How much do the electrons of Kr²³⁺ repel?

Kr²³⁺ (aluminium-like krypton) has 13 electrons and a fixed nucleus, with H = Σᵢ(−½∇ᵢ² − 36/rᵢ) + W (continuum, nonrelativistic, atomic units), where W sums 1/rᵢⱼ over 78 pairs. Bound ⟨W⟩ and ⟨Σ1/rᵢ⟩ in an exact ground state, of energy E.

Bounds are rounded outwards (lower ones down, upper ones up). The gap and percentages come from the printed numbers.

The Hartree–Fock determinant [Ne] 3s² 3p ²P° gives E ≤ −2415.1. So for any number t, a lower bound L on H + tW gives, in the ground state, t⟨W⟩ ≥ L − E ≥ L + 2415.1. Smearing the 13 electrons to Gaussians of width s lowers their repulsion, and their difference from a screening charge (charges q shaped like exp(−r²/a²)) has a positive Coulomb energy. Dropping that square gives Onsager's inequality W ≥ Σᵢu(rᵢ) − D, with u(r) = maxₛ[Σq erf(r/√(a² + s²))/r − 1/(√(2π)s)] and D = ΣΣqq′/√(π(a² + a′²)). That leaves independent electrons, whose lowest levels we add up. At t = 0, (q, a) = (1.8, 0.043), (6.6, 0.13), (4.6, 0.37) gives D ≤ 396.89 (the unrounded sum of self-energies near 30.1, 134, 22.8 and cross terms near 97.9, 25.1, 87.4). At a few radii, with one term for each Gaussian and the smeared electron's self-energy last, adding the terms as rounded:

r | best s | u(r) | screened charge 36 − ru
0.02 | 0.030 | 37 + 55 + 14 − 13 = 93 | 34.1
0.05 | 0.037 | 28.3 + 52.7 + 13.9 − 10.8 = 84.1 | 31.8
0.1 | 0.055 | 17.2 + 45.1 + 13.6 − 7.3 = 68.6 | 29.1
0.2 | 0.093 | 8.9 + 30.5 + 12.5 − 4.3 = 47.6 | 26.5
0.5 | 0.24 | 3.59 + 13.07 + 8.20 − 1.66 = 23.20 | 24.4
1 | 0.50 | 1.79 + 6.56 + 4.49 − 0.80 = 12.04 | 24.0

Lower bounds on the filled levels of −½∇² − 36/r + u are 1s² −561.60, 2s² −107.61, 2p⁶ −102.27, 3s² −40.84, 3p −38.97, so E ≥ −2072.69 − 396.89 ≥ −2469.6. That gap, 54.5 or 2.3% of the upper bound's size, gets divided by t, so t can't be small, while a large t distorts the atom.

The ground state's kinetic energy is |E| (virial theorem), so rescaling it gives the sharper 2|E| − t⟨W⟩ ≤ 2√(|E||L|). As |E| − √(|E||L|) grows with |E| here, 2415.1 may stand for |E|. The table shows both versions.

t | L | ⟨W⟩, plain | ⟨W⟩, rescaled
−1 | −2808.0 | ≤ 393 | ≤ 379
−0.95 | −2790.2 | ≤ 395 | ≤ 381
−0.7 | −2702.4 | ≤ 411 | ≤ 399
−0.5 | −2633.9 | ≤ 438 | ≤ 429
−0.2 | −2534.1 | ≤ 595 | ≤ 588
0.3 | −2376.0 | ≥ 130 | ≥ 130
0.7 | −2256.9 | ≥ 226 | ≥ 229
1 | −2172.2 | ≥ 242 | ≥ 249
1.5 | −2040.1 | ≥ 250 | ≥ 260
2 | −1920.7 | ≥ 247 | ≥ 261
3 | −1730.6 | ≥ 228 | ≥ 247

At t = −1, the repulsion is gone, and L = −36²(2/2 + 8/8 + 3/18). Hence ⟨W⟩ ≤ 2(2415.1 − √(2415.1 × 2808.0))/(−1) ≤ 379.

At t = 2, with u and D multiplied by 3, (q, a) = (2.1, 0.05), (6.9, 0.18), (3.7, 0.77) gives 3D ≤ 849.34 (the unrounded sum of self-energies near 106, 317, 21.3 and cross terms near 263, 34.1, 109) and, per electron, the lower bounds 1s² −441.31, 2s² −31.09, 2p⁶ −20.60, 3s² −1.39, 3p −0.13, so H + tW ≥ −1071.31 − 849.34 ≥ −1920.7. Hence ⟨W⟩ ≥ 2(2415.1 − √(2415.1 × 1920.7))/2 ≥ 261.

So 261 ≤ ⟨W⟩ ≤ 379, around the determinant's 367. The width is 32% of that value and 2.2 times the energy gap, and rescaling removed 17% of the plain interval. The virial theorem also gives 36⟨Σ1/rᵢ⟩ = ⟨W⟩ + 2|E|, so ⟨Σ1/rᵢ⟩ is between (261 + 4830.2)/36 ≥ 141.4 and (379 + 4939.2)/36 ≤ 147.8. The determinant has 2 × 35.51 + 2 × 8.03 + 6 × 7.97 + 2 × 3.17 + 1 × 3.11 ≈ 144.4, subshell by subshell. The ratio of repulsion to nuclear attraction, ⟨W⟩/(⟨W⟩ + 2|E|), lies between 0.050 and 0.073.